Effective mass along ∇y from the ground state's density, in a rectangular lattice with plane group p2mm

In the infinite continuum, H = −∇² + (∇²√ρ)/√ρ has ground state √ρ, where

ρ = 1 − 0.3 C₁ − 0.4 C₂
C₁ = cos x cos y
C₂ = cos 2x cos y

The coordinates are the phases of the reciprocal basis vectors, in which ∇² = ∂x² + 1.5∂y². For small k along ∇y the lowest band is φ|k|². Bound φ = m/m*, which is also a mean-field condensate's superfluid fraction at this density.

Bounds are rounded outwards (lower ones down, upper ones up). Percentages come from the printed numbers.

For periodic u, the state √ρ exp(iκ(y + u)) has energy κ²J, where J = ⟨ρ|∇(y + u)|²⟩ is a mean over the cell. The best u is exact to order κ², so φ = min J/1.5. Term by term, 0.3 ≤ ρ ≤ 1.7, so φ ≥ 0.3. By Cauchy–Schwarz, any conserved current also gives a lower bound. A uniform one gives φ ≥ 1/⟨1/ρ⟩ ≥ 0.92, and straight streamlines (Leggett) the mean of each line's harmonic mean, φ ≥ 0.93. At fixed y, ρ averages to 1, so no u(y) improves on φ ≤ 1.

Any u has a residual r = ∇·ρ∇(y + u), and correcting it would lower J by exactly ⟨r (−∇·ρ∇)⁻¹ r⟩. Replacing ρ there by its extremes puts the minimum between J − R/0.3 and J − R/1.7, where R = ⟨r (−∇²)⁻¹ r⟩. These seven waves are needed, with −∇²f = tf:

wave | t | mean square
f₁ = cos x sin y | 2.5 | 1/4
f₂ = cos 2x sin y | 5.5 | 1/4
f₃ = sin 2y | 6 | 1/2
f₄ = cos x sin 2y | 7 | 1/4
f₅ = cos 2x sin 2y | 10 | 1/4
f₆ = cos 3x sin 2y | 15 | 1/4
f₇ = cos 4x sin 2y | 22 | 1/4

∇y·∇C₁ = −1.5 f₁ and ∇y·∇C₂ = −1.5 f₂. So u = 0 has r = 0.45 f₁ + 0.6 f₂ and R = 0.45²×(1/4)/2.5 + 0.6²×(1/4)/5.5 ≈ 0.03661, giving 0.918 ≤ φ ≤ 0.986, which gains nothing from below. Next vary u in f₁ and f₂.

−∇·(C₁∇f₁) = (3/4) f₃ + (5/4) f₅
−∇·(C₂∇f₁) = (1/2) f₄ + (3/2) f₆
−∇·(C₁∇f₂) = (5/4) f₄ + (9/4) f₆
−∇·(C₂∇f₂) = (3/4) f₃ + (11/4) f₇

With coefficients c₁ and c₂, J = 1.5 − 0.225 c₁ − 0.3 c₂ + 0.625 c₁² + 1.375 c₂². Near its minimum, u = 0.18 f₁ + 0.11 f₂ has J ≈ 1.46339 and
r = −0.005 f₂ + 0.0735 f₃ + 0.07725 f₄ + 0.0675 f₅ + 0.18225 f₆ + 0.121 f₇.
Then R ≈ 0.00150 (its largest parts being 37% from f₆, 30% from f₃ and 14% from f₄), so 0.9722 ≤ φ ≤ 0.9751. The best u has the symmetry of ∇y·∇ρ, and all such waves up to a cutoff give:

symmetrized waves in u | J/1.5 ≤ | φ ≥ | φ ≤ | width/(1 − φ) | time
3 with t ≤ 5.5 | 0.9756 | 0.9722 | 0.9751 | 11% | 1 ms
7 with t ≤ 10.5 | 0.9751 | 0.9732 | 0.9748 | 6.3% | 11 ms
16 with t ≤ 25 | 0.974464 | 0.974363 | 0.974446 | 0.32% | 6 ms
36 with t ≤ 55 | 0.9744254 | 0.9744215 | 0.9744247 | 0.013% | 2 ms
80 with t ≤ 124 | 0.97442371 | 0.97442366 | 0.97442370 | 0.00016% | 10 ms

So 1.02624761 ≤ m*/m ≤ 1.02624766. Second order in ρ − 1 gives 1 − 0.03661/1.5, which is provably too high, by about 4.6% of 1 − φ. Along ∇x, φ lies in [0.9589, 0.9590], so that direction is heavier.

Changing the modulation gives:

ρ | second order | certified φ
1 − 0.15 C₁ − 0.2 C₂ | 0.9939 | [0.9938, 0.9939]
1 − 0.4 C₂ | 0.9891 | [0.9889, 0.9890]
1 − 0.3 C₁ | 0.9865 | [0.9863, 0.9864]